Weighted cluster bounds for the t–J model on the Tasaki square lattice at n = 8/9

Spin-½ electrons move on an infinite two-dimensional lattice with sites A, B and C in each cell, and the operators c are projected so that no site is doubly occupied. Each cell's bonds, with the far end's cell offset in brackets, are of two types:
  α (base): A–A(1,0), A–A(0,1)
  β (teeth): A–B, A–C, B–A(1,0), C–A(0,1)
Coordination numbers are 8 for A, and 2 for B and C.

  H = Σ_bonds [−t T_ij + J(S_i·S_j − (1/4) n_i n_j)],

with T_ij = Σ_σ (c†_iσ c_jσ + h.c.), n_i = n_i↑ + n_i↓ and S_i the spin at i. Here t = −1 and J = 1.5. There are n = 8/9 electrons per site, or 8/3 per cell, and e is the ground-state energy per site. How well do clusters of 2 to 10 sites bound e from below?

Bounds are rounded outwards (lower ones down, upper ones up), and levels are rounded down unless marked “about”. Unless stated otherwise, gaps and percentages come from the printed numbers.

Single bonds. Sharing each site's terms equally among its bonds writes H − μ Σ n_i, with μ = −1.5, as a sum of two-site operators h.
  α, 2 per cell (1 = A, 2 = A): h = T_12 + 1.5 S_1·S_2 − 0.375 n_1 n_2 + 0.1875(n_1 + n_2). With N = 0 to 2 electrons the lowest levels are 0, −0.8125 and −1.125.
  β, 4 per cell (1 = A, 2 = B): h = T_12 + 1.5 S_1·S_2 − 0.375 n_1 n_2 + 0.1875 n_1 + 0.75 n_2. The levels are 0, 15/32 − (1/32)√1105 ≥ −0.5701 and −0.5625.
A cell has ⟨Σ n_i⟩ = 8/3, so e ≥ [2 × (−1.125) + 4 × (−0.5701) − 1.5 × 8/3]/3 ≥ −2.8435.

Upper bounds come from trial states. Uncorrelated sites, filled at random, have energy −16/27. A Fermi sea with one fixed spin direction on each site in a tripled cell (a net spin of 0.14 per site, densities that differ by up to 0.36 on equivalent sites) gives e ≤ −1.0663. Separate strips holding 8/9 of the bonds, in matrix-product states of bond dimension 120, give e ≤ −1.3107. A gap is the distance from a lower bound to −1.3107, relative to the energy −16/27 + 1.3107 ≈ 0.7181 gained over the uncorrelated sites.

Anderson's clusters. Averaging a ground state over the lattice's symmetries keeps its energy and gives equivalent terms equal means. The equivalent sites are B ~ C. So if a cluster operator h has the same total coefficient, for each type of term, as one cell of H − μ Σ n_i, then 3e − (8/3)μ = ⟨h⟩, which is at least the lowest level λ of h over all sectors of particle number and Sᶻ. Each bound has its own best μ, and a cluster's means refer to a mixture of the lowest states of h with the right density. The table gives the lower bound on e when each total is shared equally, and when the shares are optimized. Sites are named by position, so B10 is site B of cell (1,0).
row | sites | shape | bonds | largest sector | equal weights | optimized | gap | seconds
(a) | A00 B00 A10 | triangle | 1α 2β | 6 | −1.6112 | −1.6112 | 42% | <0.1
(b) | A00 B00 C00 A01 | triangle, one dangling site | 1α 3β | 12 | −1.7723 | −1.5736 | 37% | <0.1
(c) | A00 B00 C00 A01 A10 | two triangles | 2α 4β | 30 | −1.6149 | −1.5532 | 34% | 0.1
(d) | A00 B00 A01 B01 A10 A11 | two triangles, 4-ring | 4α 4β | 90 | −1.7815 | −1.5858 | 38% | 0.2
(e) | A01 B01 A10 C10 A11 B11 | two triangles, one dangling site | 2α 5β | 90 | −1.6295 | −1.5019 | 27% | 0.2
(f) | A00 B00 C00 A01 B01 A10 A11 | three triangles, 4-ring | 4α 6β | 210 | −1.6271 | −1.5336 | 31% | 0.4
(g) | A01 B01 A10 C10 A11 B11 A21 | three triangles | 3α 6β | 210 | −1.6022 | −1.4751 | 23% | 0.2
(h) | A00 B00 C00 A01 B01 A10 C10 A11 | four triangles, 4-ring | 4α 8β | 560 | −1.5018 | −1.5018 | 27% | 0.2
(i) | A01 B01 A10 C10 A11 B11 C11 A12 | three triangles, one dangling site | 3α 7β | 560 | −1.5739 | −1.4362 | 17% | 0.6
(j) | A00 B00 C00 A01 B01 C01 A10 C10 A11 | four triangles, 4-ring, one dangling site | 4α 9β | 1680 | −1.5500 | −1.4815 | 24% | 2
(k) | A01 B01 A10 C10 A11 B11 C11 A12 A21 | four triangles | 4α 8β | 1680 | −1.5856 | −1.4082 | 14% | 1
(l) | A00 B00 C00 A01 B01 C01 A02 A10 C10 A11 | five triangles, 4-ring | 5α 10β | 4200 | −1.5072 | −1.4666 | 22% | 9
(m) | A01 B01 C01 A10 C10 A11 B11 C11 A12 A21 | four triangles, one dangling site | 4α 9β | 4200 | −1.5829 | −1.4077 | 14% | 8
With equal weights (b), (c), (d), (e), (f), (j), (k), (l) and (m) each lose to some smaller cluster. Optimized, (g) with 7 sites beats every equal-weight row. At equal size, optimized (e) beats (d), (g) beats (f), (i) beats (h), (k) beats (j) and (m) beats (l) despite having fewer bonds.

Number the sites as listed, from 1. Row (b) has bonds α 14, β 12 13 34. Its optimized weights, at μ = 0.19, round to
  h = 2 T_14 + 2.02 T_13 + 1.98 T_34 + 3 S_1·S_4 + 0.76 S_1·S_2 + 2.82 S_1·S_3 + 2.42 S_3·S_4 − 0.75 n_1 n_4 + 0.28 n_1 n_2 − 0.87 n_1 n_3 − 0.91 n_3 n_4 − 0.06 n_1 − 0.13 n_4 − 0.19 n_2 − 0.19 n_3.
With 0, 1, 2, … electrons the lowest levels are about 0.00, −2.16, −5.193, −5.234, −5.227. The proved minimum gives e ≥ [−5.2336 + 0.19 × 8/3]/3 ≥ −1.5757. A separate certificate, not shown, has less rounded coefficients, and its own minimum over all particle numbers gives −1.5736.

Row (c) has bonds α 14 15, β 12 13 25 34. Its optimized weights, at μ = 0.18, round to
  h = 2(T_14 + T_15)/2 + 2.05(T_12 + T_13)/2 + 1.95(T_25 + T_34)/2 + 3(S_1·S_4 + S_1·S_5)/2 + 3.84(S_1·S_2 + S_1·S_3)/2 + 2.16(S_2·S_5 + S_3·S_4)/2 − 0.75(n_1 n_4 + n_1 n_5)/2 − 0.6(n_1 n_2 + n_1 n_3)/2 − 0.9(n_2 n_5 + n_3 n_4)/2 + 0.09 n_1 − 0.27(n_4 + n_5)/2 − 0.36(n_2 + n_3)/2.
The levels are about 0.00, −1.61, −3.37, −4.89, −5.140, −5.138. The proved minimum gives e ≥ [−5.1400 + 0.18 × 8/3]/3 ≥ −1.5534. A separate certificate with less rounded coefficients gives −1.5532.

Row (e) has bonds α 15 35, β 12 25 34 45 56. Its optimized weights, at μ = 0.2, round to
  h = 2(T_15 + T_35)/2 + 1.78(T_12 + T_34)/2 + 2.09(T_25 + T_45)/2 + 0.13 T_56 + 3(S_1·S_5 + S_3·S_5)/2 + 2.02(S_1·S_2 + S_3·S_4)/2 + 3.09(S_2·S_5 + S_4·S_5)/2 + 0.89 S_5·S_6 − 0.75(n_1 n_5 + n_3 n_5)/2 − 1.12(n_1 n_2 + n_3 n_4)/2 − 0.74(n_2 n_5 + n_4 n_5)/2 + 0.36 n_5 n_6 + 0.03(n_1 + n_3)/2 − 0.23 n_5 − 0.13(n_2 + n_4)/2 − 0.27 n_6.
The levels are about 0.00, −1.81, −3.32, −4.65, −4.97, −5.043, −5.038. The proved minimum gives e ≥ [−5.0427 + 0.2 × 8/3]/3 ≥ −1.5032. A separate certificate with less rounded coefficients gives −1.5019.

Row (k) has bonds α 15 35 58 59, β 12 25 34 45 56 57 69 78. In its certificate, at μ = −0.03, h is the sum over rows of the coefficient times the average of the operators.
operators | equal share | mean at equal shares (uncertified) | optimized coefficient, rounded
T_ij on β bonds, total 4:
  T_12, T_34, T_69, T_78 | 1/2 | 0.14 | 1.36
  T_25, T_45, T_56, T_57 | 1/2 | −0.41 | 2.64
S_i·S_j on β bonds, total 6:
  S_1·S_2, S_3·S_4, S_6·S_9, S_7·S_8 | 1/2 | −0.63 | 1.51
  S_2·S_5, S_4·S_5, S_5·S_6, S_5·S_7 | 1/2 | −0.03 | 4.49
n_i n_j on β bonds, total −1.5:
  n_1 n_2, n_3 n_4, n_6 n_9, n_7 n_8 | 1/2 | 0.84 | −3.35
  n_2 n_5, n_4 n_5, n_5 n_6, n_5 n_7 | 1/2 | 0.51 | 1.85
n_i on A, total 0.03:
  n_1, n_3, n_8, n_9 | 4/5 | 0.95 | 2.83
  n_5 | 1/5 | 0.62 | −2.8
The terms that leave no choice add 2(T_15 + T_35 + T_58 + T_59)/4 + 3(S_1·S_5 + S_3·S_5 + S_5·S_8 + S_5·S_9)/4 − 0.75(n_1 n_5 + n_3 n_5 + n_5 n_8 + n_5 n_9)/4 + 0.06(n_2 + n_4 + n_6 + n_7)/4.
The levels are about 0.00, −3.48, −4.00, −4.08, −4.104, −4.128, −4.140, −4.145, −4.144, −4.146. The proved minimum gives e ≥ [−4.1462 − 0.03 × 8/3]/3 ≥ −1.4088. A separate certificate with less rounded coefficients gives −1.4082. Equal weights let ⟨S_2·S_5⟩ exceed ⟨S_1·S_2⟩ by 0.60, and the optimum brings both to about −0.23.

Reweighting (k) gains 0.1774, or 65% of its gap at equal weights. By the unrounded bounds of separate runs, reweighting only S_i·S_j gives 88% of that gain, only n_i n_j gives 17%, only n_i gives 17% and only T_ij gives 16%. Reweighting all but S_i·S_j gives 17%, all but n_i n_j gives 99%, all but n_i gives 99% and all but T_ij gives 95%.

The gap 0.0975 of (k) splits among the terms of H by the difference of their uncertified means:
term | coefficient per site | mean in the bound | in the best trial state | part of the gap
T_ij on α bonds | 2/3 | −0.1163 | −0.0378 | 0.0523
T_ij on β bonds | 4/3 | −0.1631 | −0.1373 | 0.0344
S_i·S_j on α bonds | 1 | −0.0655 | −0.0169 | 0.0486
n_i n_j on α bonds | −0.25 | 0.7890 | 0.8523 | −0.0158
S_i·S_j on β bonds | 2 | −0.2299 | −0.2368 | −0.0138
n_i n_j on β bonds | −0.5 | 0.7812 | 0.7980 | −0.0084
These approximate parts add up to 0.0973.

Result: −1.4077 ≤ e ≤ −1.3107, a gap of 14%. The lower bound comes from row (m), by a separate certificate that is not shown. The best mean-field energy found, −1.0663, is too high by 0.2444 to 0.3414.